A wire network of six cells at flux 3/10 per square

· 1 2 ·
3 1 4 ·
5 1 1 6

Equal digits mark the unit squares of one cell, and thin wires follow the cells' outlines. With f = 3/10 flux quanta per square, bound the lowest eigenvalue λ of (−i d/ds − a)², where a is the vector potential along a wire and junctions are Kirchhoff. In a superconductor, λ sets the Little–Parks shift of Tc.

Bounds are rounded outwards (lower ones down, upper ones up). Percentages come from the printed bounds.

From the picture's lower left corner, the junctions are at A(2, 3), B(1, 2), C(2, 2), D(3, 2), E(0, 1), F(1, 1), G(3, 1), H(1, 0), I(3, 0). A ring of length P whose flux is δ from an integer costs at least (2πδ/P)². Share out each wire's kinetic energy among rings:

cells enclosed | wires | P | flux | level | share | share×level ≥
2 | AC AD CD | 4 | 3/10 | 9π²/400 | 1/6 | 0.0370
3 | BE BF EF | 4 | 3/10 | 9π²/400 | 1/6 | 0.0370
4 | CD CG DG | 4 | 3/10 | 9π²/400 | 1/6 | 0.0370
5 | EF EH FH | 4 | 3/10 | 9π²/400 | 1/6 | 0.0370
6 | GI GI′ | 4 | 3/10 | 9π²/400 | 1/3 | 0.0740
1, 4 | AB AC BF CD DG FH GI HI | 10 | 3/2 | π²/100 | 1/2 | 0.0493
1, 6 | AB AC BF CG FH GI′ HI | 12 | 3/2 | π²/144 | 1/6 | 0.0114
2, 4 | AC AD CG DG | 6 | 3/5 | 4π²/225 | 1/6 | 0.0292
3, 5 | BE BF EH FH | 6 | 3/5 | 4π²/225 | 1/6 | 0.0292
1, 2, 3, 4, 5 | AB AD BE DG EH GI HI | 12 | 12/5 | π²/225 | 1/6 | 0.0073
1, 2, 3, 5, 6 | AB AD BE CD CG EH GI′ HI | 16 | 12/5 | π²/400 | 1/6 | 0.0041

No wire's shares may exceed 1 in all, and each wire collects share×level from every ring through it. The phase θ is for later.

wire | cells beside it | ℓ | θ = 2πf∫x dy | share used | cost per probability
AB | 1 | 2 | −3π/5 | 1 | 0.0493 + 0.0114 + 0.0073 + 0.0041 = 0.0721
AC | 1, 2 | 1 | −6π/5 | 1 | 0.0370 + 0.0493 + 0.0114 + 0.0292 = 0.1269
AD | 2 | 2 | −9π/5 | 2/3 | 0.0370 + 0.0292 + 0.0073 + 0.0041 = 0.0776
BE | 3 | 2 | 0 | 2/3 | 0.0370 + 0.0292 + 0.0073 + 0.0041 = 0.0776
BF | 1, 3 | 1 | −3π/5 | 1 | 0.0370 + 0.0493 + 0.0114 + 0.0292 = 0.1269
CD | 2, 4 | 1 | 0 | 1 | 0.0370 + 0.0370 + 0.0493 + 0.0041 = 0.1274
CG | 1, 4 | 2 | −6π/5 | 2/3 | 0.0370 + 0.0114 + 0.0292 + 0.0041 = 0.0817
DG | 4 | 1 | −9π/5 | 1 | 0.0370 + 0.0493 + 0.0292 + 0.0073 = 0.1228
EF | 3, 5 | 1 | 0 | 1/3 | 0.0370 + 0.0370 = 0.0740
EH | 5 | 2 | 0 | 2/3 | 0.0370 + 0.0292 + 0.0073 + 0.0041 = 0.0776
FH | 1, 5 | 1 | −3π/5 | 1 | 0.0370 + 0.0493 + 0.0114 + 0.0292 = 0.1269
GI | 1, 6 | 1 | −9π/5 | 1 | 0.0740 + 0.0493 + 0.0073 = 0.1306
GI′ | 6 | 3 | −12π/5 | 2/3 | 0.0740 + 0.0114 + 0.0041 = 0.0895
HI | 1 | 2 | 0 | 1 | 0.0493 + 0.0114 + 0.0073 + 0.0041 = 0.0721

The cheapest wire bounds the whole, so λ ≥ 0.0721, set by AB and HI. From above, London's trial state has constant modulus. If its phase winds (2, 0, 0, 0, 0, 0) times around the cells, its loop currents 2πj obey Kirchhoff's equations, with lengths as resistances and winding − flux as the source:

10j₁ − j₂ − j₃ − 2j₄ − j₅ − j₆ = 2 − 6/5
−j₁ + 4j₂ − j₄ = −3/10
−j₁ + 4j₃ − j₅ = −3/10
−2j₁ − j₂ + 4j₄ = −3/10
−j₁ − j₃ + 4j₅ = −3/10
−j₁ + 4j₆ = −3/10

Thus j ≈ (0.03007, −0.08797, −0.08998, −0.08196, −0.08998, −0.06748), and Σj×(right side) ≈ 0.14927. Times 4π², over the total length 22, this gives λ ≤ 0.2679. The windings (1, 0, 0, 1, 0, 0) give the next-lowest value, 0.3827.

Solving on each wire gives an exact count. The levels below k² number Σ⌊kℓ/π⌋ plus the negative pivots of the Hermitian matrix with diagonal Σ cot kℓ and off-diagonals −Σexp(iθ)/sin kℓ.

Here every kℓ is below π, so only the pivots count.

k | pivots, A to I | count
0.4994 | 3.12, 2.67, 2.68, 2.28, 2.49, 1.87, 2.67, 1.35, 0.0018 | 0
0.4995 | 3.12, 2.67, 2.67, 2.27, 2.49, 1.87, 2.66, 1.35, −0.00059 | 1

The count gives 0.249400 ≤ λ ≤ 0.249501. The rings reach 29% of that upper bound, and London's exceeds it by 7.4%.

The three methods at this and other fields:

flux f | rings' bound, best shares | λ | London's bound | windings
1/16 | 0.0245 | 0.0430 to 0.0431 | 0.0439 | (0, 0, 0, 0, 0, 0)
1/8 | 0.0316 | 0.0596 to 0.0597 | 0.0607 | (1, 0, 0, 0, 0, 0)
3/16 | 0.0492 | 0.100 to 0.101 | 0.103 | (1, 0, 0, 0, 0, 0)
1/4 | 0.0784 | 0.207 to 0.208 | 0.233 | (1, 0, 0, 0, 0, 0)
3/10 | 0.0753 | 0.249400 to 0.249501 | 0.268 | (2, 0, 0, 0, 0, 0)
3/8 | 0.0831 | 0.327 to 0.328 | 0.412 | (2, 0, 0, 0, 0, 0)
1/2 | 0.0895 | 0.313 to 0.314 | 0.472 | (2, 0, 0, 1, 1, 0)